Weighted cluster bounds for the Falicov–Kimball model on a chain with triangles, four-rings and four sites per cell at n = 1

Spin-½ electrons move on an infinite one-dimensional lattice with sites A, B, C and D in each cell. Each cell's bonds, with the far end's cell offset in brackets, are of five types:
  α: A–B, A–D
  β: A–C
  γ: B–C, C–D
  δ: A–A(1)
  ζ: D–B(1)
Coordination numbers are 5 for A, and 3 for B, C and D.

  H = −Σ_bonds t↑ T↑_ij + Σ_sites U d_i,

with T↑_ij = c†_i↑ c_j↑ + h.c., n_i = n_i↑ + n_i↓ and d_i = n_i↑ n_i↓. Here t↑ = 1 and U = 6. There is n = 1 electron per site, with any magnetization, and e is the ground-state energy per site. How well do clusters of 2 to 8 sites bound e from below?

Bounds are rounded outwards (lower ones down, upper ones up), and levels are rounded down unless marked “about”. Unless stated otherwise, gaps and percentages come from the printed numbers.

Single bonds. Sharing each site's terms equally among its bonds writes H − μ Σ n_i, with μ = 3, as a sum of two-site operators h.
  α, 2 per cell (1 = A, 2 = B): h = −T↑_12 + 1.2 d_1 + 2 d_2 − 0.6 n_1 − n_2. With N = 0 to 4 electrons the lowest levels are 0, −0.8 − 0.2√26 ≥ −1.8199, −0.8 − 0.2√41 ≥ −2.0807, −0.8 − 0.2√26 ≥ −1.8199 and 0.
  β, 1 per cell (1 = A, 2 = C): the same h as α.
  γ, 2 per cell (1 = B, 2 = C): h = −T↑_12 + 2(d_1 + d_2) − (n_1 + n_2). The levels are 0, −2, −1 − √2 ≥ −2.4143, −2 and 0.
  δ, 1 per cell (1 = A, 2 = A): h = −T↑_12 + 1.2(d_1 + d_2) − 0.6(n_1 + n_2). The levels are 0, −1.6, −0.6 − 0.2√34 ≥ −1.7662, −1.6 and 0.
  ζ, 1 per cell (1 = D, 2 = B): the same h as γ.
A cell has ⟨Σ n_i⟩ = 4, so e ≥ [2 × (−2.0807) − 2.0807 + 2 × (−2.4143) − 1.7662 − 2.4143 + 3 × 4]/4 = −0.8128.

Upper bounds come from trial states. Uncorrelated sites, filled at random so as to minimize just the on-site terms, have energy 0. A Hartree–Fock state in a doubled cell (local spins up to 0.48, a net spin of 0.10 per site, densities that differ by up to 0.17 on equivalent sites) gives e ≤ −0.2209. Matrix-product states of bond dimension 16 and 39 give e ≤ −0.1904 and −0.1952. A gap is the distance from a lower bound to −0.2209, relative to the energy 0.2209 gained over the uncorrelated sites.

Anderson's clusters. Averaging a ground state over the lattice's symmetries keeps its energy and gives equivalent terms equal means. The equivalent sites are B ~ D. So if a cluster operator h has the same total coefficient, for each type of term, as one cell of H − μ Σ n_i, then 4e − 4μ = ⟨h⟩, which is at least the lowest level λ of h over all sectors of particle number and Sᶻ. Each bound has its own best μ, and a cluster's means refer to a mixture of the lowest states of h with the right density. Several clusters (I, II, …) may share h, and then their λ add. In equal sharing, each of them counts once for every symmetric copy that it has per cell. The table gives the lower bound on e when each total is shared equally, and when the shares are optimized. Sites are named by position, so B1 is site B of cell 1.
row | sites | shape | bonds | largest sector | equal weights | optimized | gap | seconds
(a) | A0 B0 C0; A0 D0 B1; A0 D0 A1 | triangle; path; path | 1α 1β 1γ; 1α 1ζ; 1α 1δ | 9 | −0.5337 | −0.4333 | 96% | 0.4
(b) | A0 B0 C0; C0 D0 B1; A0 D0 A1 | triangle; path; path | 1α 1β 1γ; 1γ 1ζ; 1α 1δ | 9 | −0.5181 | −0.4303 | 95% | 0.5
(c) | A0 C0 D0 B1; A0 D0 A1 B1 | triangle, one dangling site; 4-ring | 1α 1β 1γ 1ζ; 2α 1δ 1ζ | 36 | −0.4549 | −0.3423 | 55% | 0.5
(d) | A0 C0 D0 B1; A0 C0 D0 A1 | triangle, one dangling site; triangle, one dangling site | 1α 1β 1γ 1ζ; 1α 1β 1γ 1δ | 36 | −0.4179 | −0.3249 | 47% | 0.7
(e) | A0 C0 D0 A1 B1 | triangle, 4-ring | 2α 1β 1γ 1δ 1ζ | 100 | −0.3603 | −0.2994 | 36% | 0.4
(f) | A0 C0 D0 A1 B1 C1 | two triangles, 4-ring | 2α 2β 2γ 1δ 1ζ | 400 | −0.2964 | −0.2964 | 34% | 0.4
(g) | A0 B0 C0 D0 A1 B1 | two triangles, 4-ring | 3α 1β 2γ 1δ 1ζ | 400 | −0.3072 | −0.2647 | 20% | 3
(h) | A0 B0 C0 D0 A1 B1 C1 | three triangles, 4-ring | 3α 2β 3γ 1δ 1ζ | 1225 | −0.2874 | −0.2589 | 17% | 11
(i) | A0 D0 A1 B1 C1 D1 A2 | two triangles, 4-ring, one dangling site | 3α 1β 2γ 2δ 1ζ | 1225 | −0.3078 | −0.2356 | 6.7% | 8
(j) | A0 B0 C0 D0 A1 B1 C1 D1 | four triangles, 4-ring | 4α 2β 4γ 1δ 1ζ | 4900 | −0.2839 | −0.2540 | 15% | 23
With equal weights (i) loses to some smaller cluster. Optimized, (g) with 6 sites beats every equal-weight row. At equal size, optimized (i) beats (h) despite having fewer bonds.

Number the sites as listed, from 1. Row (a) has bonds α 12, β 13, γ 23 in I, α 12, ζ 23 in II and α 12, δ 13 in III. Its optimized weights, at μ = 3.04, round to
  h on I = −0.97 T↑_12 − T↑_13 − 2 T↑_23 + 0.41 d_1 + 6.39 d_2 + 6 d_3 − 0.03 n_1 − 3.14 n_2 − 3.04 n_3.
  h on II = −0.52 T↑_12 − T↑_23 + 5.41 d_2 + 0.2 d_3 − 2.76 n_2 − 0.18 n_3.
  h on III = −0.51 T↑_12 − T↑_13 + 5.29 d_1 + 0.3 d_3 − 2.74 n_1 − 0.27 n_3.
With 0, 1, 2, … electrons the lowest levels are about 0.00, −5.45, −7.148, −7.148, −6.91, −4.73, 0.38 on I; 0.00, −3.18, −3.340, −3.341, −3.341, −3.336, −0.27 on II; 0.00, −3.17, −3.408, −3.413, −3.413, −3.407, −0.43 on III. The proved minima give e ≥ [−7.1484 − 3.3409 − 3.4133 + 3.04 × 4]/4 ≥ −0.4357. A separate certificate, not shown, has less rounded coefficients, and its own minima over all particle numbers give −0.4333.

Row (e) has bonds α 13 45, β 12, γ 23, δ 14, ζ 35. Its optimized weights, at μ = 3.36, round to
  h = −1.59 T↑_13 − 0.41 T↑_45 − T↑_12 − 2 T↑_23 − T↑_14 − T↑_35 + 3.15 d_1 + 2.85 d_4 + 12 d_3 + 6 d_2 − 1.73 n_1 − 1.63 n_4 − 6.72 n_3 − 3.36 n_2.
The levels are about 0.00, −8.30, −11.30, −13.63, −14.637, −14.639, −14.639, −14.13, −12.81, −9.56, −2.88. The proved minimum gives e ≥ [−14.6387 + 3.36 × 4]/4 ≥ −0.2997. A separate certificate with less rounded coefficients gives −0.2994.

Row (g) has bonds α 12 14 56, β 13, γ 23 34, δ 15, ζ 46. Its optimized weights, at μ = 2.91, round to
  h = −0.44 T↑_12 − 1.39 T↑_14 − 0.17 T↑_56 − T↑_13 − 0.51 T↑_23 − 1.49 T↑_34 − T↑_15 − T↑_46 + 5.78 d_1 + 0.22 d_5 + 11.27 d_4 + 0.73 d_6 + 6 d_3 − 2.71 n_1 − 0.2 n_5 − 5.75 n_4 − 0.07 n_6 − 2.91 n_3.
The levels are about 0.00, −7.18, −10.21, −12.33, −12.54, −12.698, −12.699, −12.699, −12.695, −11.95, −10.12, −5.91, 0.72. The proved minimum gives e ≥ [−12.6990 + 2.91 × 4]/4 ≥ −0.2648. A separate certificate with less rounded coefficients gives −0.2647.

Row (i) has bonds α 12 34 36, β 35, γ 45 56, δ 13 37, ζ 24. In its certificate, at μ = 2.567, h is the sum over rows of the coefficient times the average of the operators.
operators | equal share | mean at equal shares (uncertified) | optimized coefficient, rounded
T↑_ij on α bonds, total −2:
  T↑_12 | 1/3 | 0.30 | −0.135
  T↑_34 | 1/3 | 0.32 | −1.362
  T↑_36 | 1/3 | 0.38 | −0.503
T↑_ij on γ bonds, total −2:
  T↑_45 | 1/2 | 0.32 | −1.459
  T↑_56 | 1/2 | 0.35 | −0.541
T↑_ij on δ bonds, total −1:
  T↑_13 | 1/2 | 0.28 | −0.532
  T↑_37 | 1/2 | 0.35 | −0.468
d_i on A, total 6:
  d_1 | 1/3 | 0.001 | 0.028
  d_3 | 1/3 | 0.15 | 5.932
  d_7 | 1/3 | 0.00 | 0.04
d_i on B and D, total 12:
  d_2 | 1/3 | 0.06 | 1.415
  d_4 | 1/3 | 0.002 | 10.504
  d_6 | 1/3 | 0.001 | 0.081
n_i on A, total −2.567:
  n_1 | 1/3 | 0.95 | −0.011
  n_3 | 1/3 | 1.15 | −2.527
  n_7 | 1/3 | 0.96 | −0.029
n_i on B and D, total −5.134:
  n_2 | 1/3 | 1.06 | −0.119
  n_4 | 1/3 | 0.90 | −4.969
  n_6 | 1/3 | 0.92 | −0.046
The terms that leave no choice add −T↑_35 − T↑_24 + 6 d_5 − 2.567 n_5.
The levels are about 0.00, −6.52, −9.13, −10.93, −11.13, −11.186, −11.210, −11.211, −11.211, −11.183, −11.15, −9.79, −7.70, −3.22, 3.46. The proved minimum gives e ≥ [−11.2108 + 2.567 × 4]/4 = −0.2357. A separate certificate with less rounded coefficients gives −0.2356. Equal weights let ⟨n_3⟩ exceed ⟨n_1⟩ by 0.20, and the optimum brings both to about 1.04.

Reweighting (i) gains 0.0722, or 83% of its gap at equal weights. By the unrounded bounds of separate runs, reweighting only d_i gives 34% of that gain, only n_i gives 19% and only T↑_ij gives 2%. Reweighting all but d_i gives 21%, all but n_i gives 41% and all but T↑_ij gives 59%.

The gap 0.0147 of (i) splits among the terms of H by the difference of their uncertified means:
term | coefficient per site | mean in the bound | in the best trial state | part of the gap
T↑_ij on α bonds | −0.5 | 0.25250 | 0.27036 | −0.0089
T↑_ij on β bonds | −0.25 | 0.12397 | 0.16032 | −0.0091
T↑_ij on γ bonds | −0.5 | 0.30089 | 0.21019 | 0.0454
T↑_ij on δ bonds | −0.25 | 0.26241 | 0.23188 | 0.0076
T↑_ij on ζ bonds | −0.25 | 0.27406 | 0.26417 | 0.0025
d_i on A | 1.5 | 0.06146 | 0.03891 | −0.0338
d_i on B and D | 3 | 0.01821 | 0.02295 | 0.0142
d_i on C | 1.5 | 0.03964 | 0.03746 | −0.0033
These approximate parts add up to 0.0146.

Result: −0.2356 ≤ e ≤ −0.2209, a gap of 6.7%. The lower bound comes from the separate certificate for row (i).